Local energies for Rydberg atoms with blockade on a graph of six sites and ten bonds

The bonds ⟨ij⟩ are 1–2, 1–3, 2–3, 2–4, 2–5, 3–4, 3–5, 4–5, 4–6, 5–6. Each atom is 0 or 1 (excited, at energy δ), and bonded atoms are never both excited. Each allowed flip has amplitude −g. Enclose the lowest eigenvalue E₀ for
  (a) g = 1 on sites 1, 6 and 2 elsewhere; δ = −4 on sites 1, 6 and −3 elsewhere
  (b) g = 1; δ = 0

Bounds are rounded outwards (lower ones down, upper ones up). Percentages come from the rounded numbers as printed.

(a) No off-diagonal element is positive, so by Perron–Frobenius some ground state is nonnegative and has every symmetry. Up to the site permutations (1 6)(2 4 3 5) and (2 3), the amplitudes (with their weights) are ψ₁ on 000000 (1), ψ₂ on 100000 (2), ψ₃ on 010000 (4), ψ₄ on 100100 (4), ψ₅ on 100001 (1). The weight w counts the configurations that share an amplitude. H is symmetric for the squared norm Σ wψ², and ⟨H⟩ = Σ wψ(Hψ)/Σ wψ². On the amplitudes, H acts as
  (Hψ)₁ = −2ψ₂ − 8ψ₃
  (Hψ)₂ = −ψ₁ − 4ψ₂ − 4ψ₄ − ψ₅
  (Hψ)₃ = −2ψ₁ − 3ψ₃ − ψ₄
  (Hψ)₄ = −2ψ₂ − ψ₃ − 7ψ₄
  (Hψ)₅ = −2ψ₂ − 8ψ₅
The row sums are −10, −10, −6, −10, −10, so E₀ ≥ −10 (Gershgorin).

For any positive ψ, the lowest level is a weighted average of the entry-by-entry ratios Hψ/ψ, as the overlap of ψ with that nonnegative ground state shows. So the least ratio is a lower bound (Barta), while ⟨H⟩ is an upper bound. ψ = (7, 13, 4, 12, 17) gives Hψ = (−58, −124, −38, −114, −162), with ratios of about −8.29, −9.54, −9.5, −9.5, −9.53. The least gives E₀ ≥ −124/13 ≥ −9.5385, and ⟨H⟩ = (−406 − 3224 − 608 − 5472 − 2754)/(49 + 338 + 64 + 576 + 289) = −3116/329 ≤ −9.4711.

ψ = (27, 60, 17, 55, 81) gives Hψ = (−256, −568, −160, −522, −768), with ratios of about −9.48, −9.47, −9.41, −9.49, −9.48. The least gives E₀ ≥ −522/55 ≥ −9.4910, and ⟨H⟩ = (−6912 − 68160 − 10880 − 114840 − 62208)/(729 + 7200 + 1156 + 12100 + 6561) ≤ −9.4788.

Hence −9.4910 ≤ E₀ ≤ −9.4788, a gap of 0.82% of the trial energy's depth below the best unsymmetrized configuration (at −8). Numerically (uncertified) E₀ ≈ −9.4789, so the lower bound has over 99% of the slack.

(b) Now
  (Hψ)₁ = −2ψ₂ − 4ψ₃
  (Hψ)₂ = −ψ₁ − 2ψ₄ − ψ₅
  (Hψ)₃ = −ψ₁ − ψ₄
  (Hψ)₄ = −ψ₂ − ψ₃
  (Hψ)₅ = −2ψ₂
The row sums are −6, −4, −2, −2, −2, so E₀ ≥ −6.

ψ = (4, 3, 2, 2, 2) gives Hψ = (−14, −10, −6, −5, −6), with ratios of about −3.5, −3.33, −3, −2.5, −3. The least gives E₀ ≥ −7/2 = −3.5, and ⟨H⟩ = (−56 − 60 − 48 − 40 − 12)/(16 + 18 + 16 + 16 + 4) = −108/35 ≤ −3.0857.

ψ = (16, 11, 7, 6, 7) gives Hψ = (−50, −35, −22, −18, −22), with ratios of about −3.125, −3.18, −3.14, −3, −3.14. The least gives E₀ ≥ −35/11 ≥ −3.1819, and ⟨H⟩ = (−800 − 770 − 616 − 432 − 154)/(256 + 242 + 196 + 144 + 49) = −2772/887 ≤ −3.1251.

ψ = (69, 48, 30, 25, 31) gives Hψ = (−216, −150, −94, −78, −96), with ratios of about −3.13, −3.125, −3.13, −3.12, −3.10. The least gives E₀ ≥ −47/15 ≥ −3.1334, and ⟨H⟩ = (−14904 − 14400 − 11280 − 7800 − 2976)/(4761 + 4608 + 3600 + 2500 + 961) = −5136/1643 ≤ −3.1259.

Hence −3.1334 ≤ E₀ ≤ −3.1259, a gap of 0.24% of the trial energy's depth below the best unsymmetrized configuration (at 0). Numerically E₀ ≈ −3.12602, so the lower bound has 98% of the slack.